He⁺ in a tube of radius 3, m = 1: finding a lower bound with a short, complete proof

An electron moves at distance r from a charge 2 fixed at the origin, and at distance ρ from the z axis. A hard wall confines it to ρ ≤ 3. E is the lowest level with angular momentum 1 about the z axis. In atomic units
  H = −∇²/2 + V, with V = −2/r.
A large variational calculation gives E ≈ −0.30098 (computed). The task is to prove a lower bound without a basis set.

The configurations are 0 ≤ ρ ≤ r with ρ ≤ 3. The lowest state is unique and has no nodes beyond those that its symmetry forces, so it is χ times a function of r and ρ, where χ = x + iy. As ∇²χ = 0, ∇²(χf) = χΔf, where Δf = ∇²f + 2∇χ·∇f/χ. Then
  |∇r|² = 1, |∇ρ|² = 1, ∇r·∇ρ = ρ/r, Δr = 4/r, Δρ = 3/ρ.

The local energy of φ = χ exp(−S) is
  W = Hφ/φ = V + ΔS/2 − |∇S|²/2.
For any state ψ of this form, integration by parts gives ⟨ψ|H − W|ψ⟩ = ∫|∇ψ − ψ∇φ/φ|²/2 ≥ 0, so E ≥ inf W (Barta's inequality). Here S must be finite inside the region. It may have cusps, but no kink across a surface, which would add a delta function to W. To be checked by hand, the proof must be short, so allow at most 30 terms in the numerator of W minus a constant, as one fraction in r and ρ. Limits are for ε → 0⁺. Proved bounds are rounded outwards.

A beam search adds simple terms to S one at a time, within that limit, with constants sized from the variational calculation. At each step it keeps up to three forms of S, judged by their gap to the computed E and the length of the numerator, and in all it tries about 100. The steps below retrace the start of the winning form, and show in hindsight that all but the last fall short of the final bound. Each new term is compared with others that are picked afterwards, from those that do clearly worse, or from the best few of those that are too long for the search.

Start with S = αr + β ln(9 − ρ²), for which
  W = 2(α − 1)/r − α²/2 − 4β/(9 − ρ²) + 2αβρ²/(r(9 − ρ²)) − 2(β² + β)ρ²/(9 − ρ²)².
A search over simple configurations finds a few that bound inf W from above.
  At r = ε, ρ = 0 (at the origin, along the axis), εW tends to C₁ = 2α − 2, which must not be negative.
  At r = 1.9, ρ = 1.8 (at 71° to the axis), W is W₁ = −α²/2 + 45αβ/76 − 25β²/128 + 20α/19 − 1025β/1152 − 20/19.
So inf W ≤ W₁ + C₁/5 = −α²/2 + 45αβ/76 − 25β²/128 + 138α/95 − 1025β/1152 − 138/95, which is concave. Whatever the coefficients, that is at most −0.386.

Some candidates for a term γf, with all the coefficients optimized (computed):
  f | terms in the numerator | best γ | inf W
  ρ⁴/(2 + r)⁴ | 56 | −2.5 | −0.336
  ρ² | 8 | −0.066 | −0.347
  rρ²/(1 + r) | 26 | −0.072 | −0.372
  rρ²/(2 + r²) | 41 | −0.16 | −0.346
  ln(2 + r² − ρ²) | 24 | 0.077 | −0.393
Another candidate within the limit, ρ³/r, does better at this step. But the winning form has f = ρ², for which Δf = 8, so that S = αr + β ln(9 − ρ²) + γρ².
The winning form has one more term, ln(2 + r² − ρ²), which raises inf W to about −0.321 (computed). But no short proof is found beyond this step, so stop here.
This step's optimum has α ≈ 1.03, β ≈ −1.00 and γ ≈ −0.0659. To leave room to round the coefficients, aim for E ≥ −0.35.

Round the coefficients to fractions one at a time, optimizing the rest again. Repeat with larger denominators, and keep the shortest proof found. With S = r − ln(9 − ρ²) − 3ρ²/50,
  ∂S/∂r = 1
  ∂S/∂ρ = 2ρ/(9 − ρ²) − 3ρ/25 = ρ(23 + 3ρ²)/(25(9 − ρ²))
  ΔS = 4/r − 12/25 + 8/(9 − ρ²) + 4ρ²/(9 − ρ²)²
Multiply W + 0.35 by D = 2500r(9 − ρ²)², which is positive, one part at a time:
  D(V + 0.35) = −405000 + 70875r + 90000ρ² − 15750rρ² − 5000ρ⁴ + 875rρ⁴
  DΔS/2 = 405000 + 41400r − 90000ρ² + 5800rρ² + 5000ρ⁴ − 600rρ⁴
  D|∇S|²/2 = 1250r(9 − ρ²)² + 100ρ²(23 + 3ρ²)(9 − ρ²) + 2rρ²(23 + 3ρ²)²
    = 101250r + 20700ρ² − 21442rρ² + 400ρ⁴ + 1526rρ⁴ − 300ρ⁶ + 18rρ⁶
  N = D(W + 0.35) = 11025r − 20700ρ² + 11492rρ² − 400ρ⁴ − 1251rρ⁴ + 300ρ⁶ − 18rρ⁶
Put r = 3 − 3v + w and ρ = 3 − 3v, with 0 ≤ v ≤ 1 and w ≥ 0. Then
  N = 9vN₁
  N₁ = 2400 − 3996v + 30800w − 15216v² − 77932vw + 38925v³ + 74196v²w − 20169v⁴ − 33129v³w − 6318v⁵ + 8748v⁴w + 4374v⁶ − 1458v⁵w
    = 2000v(1 − 2v)²(1 − v) + 620(1 − 3v²)²(1 − v)² + (1 − v²)(172 + 37v)(3 − 5v)² + (1 − v)(7234w + 2v⁴ + v⁵) + (1 − v)³(24 + 41v + 47132w + 37v³ + 6800v²w + 968v³w)/2 + (1 − v)⁵(440 + 2373v)/2 + 98v²w + 153v³w + 490v⁵w + 484v⁶w
In the final forms, every term is a product of squares and of factors that are nonnegative in the allowed ranges, so W ≥ −0.35 everywhere, and E ≥ −0.35.